Bosons with pair hopping on the fishbone chain at filling 1

Each site of the infinite fishbone chain (a backbone of A sites, each with two B sites hanging from it) holds any number of bosons, n = b†b. An A site (1/3 of all) has 2 backbone bonds and 2 side bonds, and a B site has 1 side bond.
H = −Σ_backbone K_ij − ½ Σ_side K_ij + Σ u_i, with K_ij = b_i†b_j + 0.05b_i†²b_j² + h.c. and u = ½n(n − 1).
Bound e, the lowest energy per site at mean density ⟨n⟩ = 1.

Bounds and percentage ranges are rounded outwards (lower ends down, upper ends up). Gaps and other percentages come from the printed numbers.

Anderson's bound writes H as a sum of overlapping cluster Hamiltonians h, each at least its lowest level. A chemical potential handles the density: replacing u by v = u + 0.9n shifts e by 0.9. Each h conserves N = Σ n, so small N can be diagonalized (levels at or near the minimum are rounded down, to certified floors). For the tail of large N, h is bounded by a sum of one-site floors, since K_ij ≤ κ_i + κ_j with κ = 0.95n + 0.05n².
A backbone bond has h = −K₁₂ + (1/3)(v₁ + v₂). On |1, 1⟩, |2, 0⟩ (symmetrized) it is [0.6, −2; −2, 5/6]. For N = 0…9 the lowest levels are 0, −0.7, −1.287, −1.759, −2.115, −2.356, −2.481, −2.4901, −2.382, −2.159. For whole n the floor is (7/60)n² − (49/60)n ≥ 0.3n − 8/3 on each end, so h ≥ 0.3N − 16/3, which is at least −2.3334 from N = 10 on.
A side bond, from A to B, has h = −½K₁₂ + (1/6)v₁ + v₂. On |0, 2⟩, |1, 1⟩, |2, 0⟩ it is [2.8, −½√2, −0.05; −½√2, 1.05, −½√2; −0.05, −½√2, 7/15]. For N = 0…6 the lowest levels are 0, −0.1001, −0.077, 0.071, 0.346, 0.75, 1.282. For whole n the floor is (7/120)n² − (49/120)n ≥ 0.3n − 2.15 on A and 0.475n² − 0.075n ≥ 0.3n on B, so h ≥ 0.3N − 2.15, which is at least −0.05 from N = 7 on.
So e ≥ −0.9 + 1/3 × (−2.4901) + 2/3 × (−0.1001) ≥ −1.797.

For the star of bonds around an A site, let h be 0.66u + 0.4n at the centre, plus the mean of 0.34u + 0.49n − K over its 2 backbone neighbours, plus the mean of 2u + 1.78n − K over its 2 side neighbours. For N = 0…11 the lowest levels are 0, −0.563, −0.994, −1.331, −1.589, −1.778, −1.901, −1.9621, −1.9629, −1.905, −1.788, −1.615, and none is below −1.385 from there to N = 19. For whole n the floor is 0.23n² − 1.83n ≥ 0.6n − 6.4 on the centre, 0.06n² − 0.315n ≥ 0.6n − 3.48 on each of 2 tips and 0.475n² − 0.085n ≥ 0.6n − 0.21 on each of 2 tips, so h ≥ 0.6N − 13.78, which is at least −1.78 from N = 20 on. The stars add up to H with u replaced by u + 0.89n, so e ≥ −0.89 + 1/3 × (−1.9629) ≥ −1.545.

Trial states bound e from above. The best Gutzwiller product of one-site states that was found has probabilities P(0), P(1), … ≈ 0.071, 0.247, 0.326, 0.225, 0.096, 0.028, 0.006, 0.001, <0.001, … with |⟨b⟩| = 1.45 on A, and 0.626, 0.323, 0.047, 0.004, <0.001, … with |⟨b⟩| = 0.65 on B. From its unrounded amplitudes, on-site energy 0.697 and hopping −2.179 give e ≤ −1.482. Products of clusters of 2 and 1 sites, holding 1/2 of the backbone bonds, give −1.487. Matrix-product states of bond dimension 2, 4, 8 and 12 give −1.504, −1.507, −1.507 and −1.507.

In the table, a cluster's bonds first have equal weights within a class, each with its share of its ends. Then each u, n and bond gets its own weight. The chemical potential is optimized for every entry. Sectors up to the listed N are certified one by one, on symmetric states, which hold the lowest level by Perron–Frobenius. An asterisk means that the tail's floor is reached, so a higher N could do better. Gaps from the reweighted bounds to −1.507 are relative to T = 2.18, the size of the hopping energy in the matrix-product state.
clusters | sites | N ≤ | states in the largest sector | e ≥ (equal) | e ≥ (reweighted) | gap | seconds
bonds | 2, 2 | 24 | 25 | −1.797 | −1.604* | 4.4% | 0.2
stars | 5 | 25 | 6825 | −1.563 | −1.545 | 1.7% | 2
sections 2 sites long | 6 | 30 | 46956 | −1.562 | −1.562 | 2.5% | 10

Once averaged over the lattice's symmetries, a state has the same ⟨n⟩, ⟨u⟩ and ⟨K⟩ throughout each class, and reweighting exploits that. The optimum of the equally weighted stars has these uncertified averages:
part | averages | its best share of the class's u or K
α: 1 A site of degree 4 | ⟨n⟩ = 2.04, ⟨u⟩ = 1.66 | 0.66
β: 2 A sites of degree 1 | ⟨n⟩ = 2.59, ⟨u⟩ = 2.69 | 0.34
γ: 2 B sites of degree 1 | ⟨n⟩ = 0.39, ⟨u⟩ = 0.04 | 1.00
2 backbone bonds α–β | ⟨K⟩ = 4.97 | 1.00
2 side bonds α–γ | ⟨K⟩ = 1.81 | 1.00
After reweighting, ⟨u⟩ = 1.85 on A sites, ⟨u⟩ = 0.05 on B sites, ⟨K⟩ = 4.63 on backbone bonds and ⟨K⟩ = 1.94 on side bonds. Leaving the weights of n or of u unoptimized gives −1.546 or −1.545. With all weights free, also making equivalent sites agree on every P(n) up to n = 4 adds nothing visible. At the reweighted optimum (−1.545) the 5-site cluster has N = 7 and 8 with weights 0.68 and 0.32. Thus −1.545 ≤ e ≤ −1.507, and the Gutzwiller bound is too high by 1.1% to 2.9% of T.

With the hopping scaled by s, using reweighted bonds:
s | e ≥ | Gutzwiller e ≤ | its largest |⟨b⟩|
1/4 | −0.184 (limited by the tail) | −0.120 | 1.01
1/2 | −0.584 (limited by the tail) | −0.484 | 1.24
3/4 | −1.073 (limited by the tail) | −0.956 | 1.37
5/4 | −2.166 (limited by the tail) | −2.040 | 1.50
As e is concave in s, the true hopping energy at s = 1 is at least (−2.166 + 1.507)/0.25 = −2.636 and at most (−1.507 + 0.584)/0.5 = −1.846.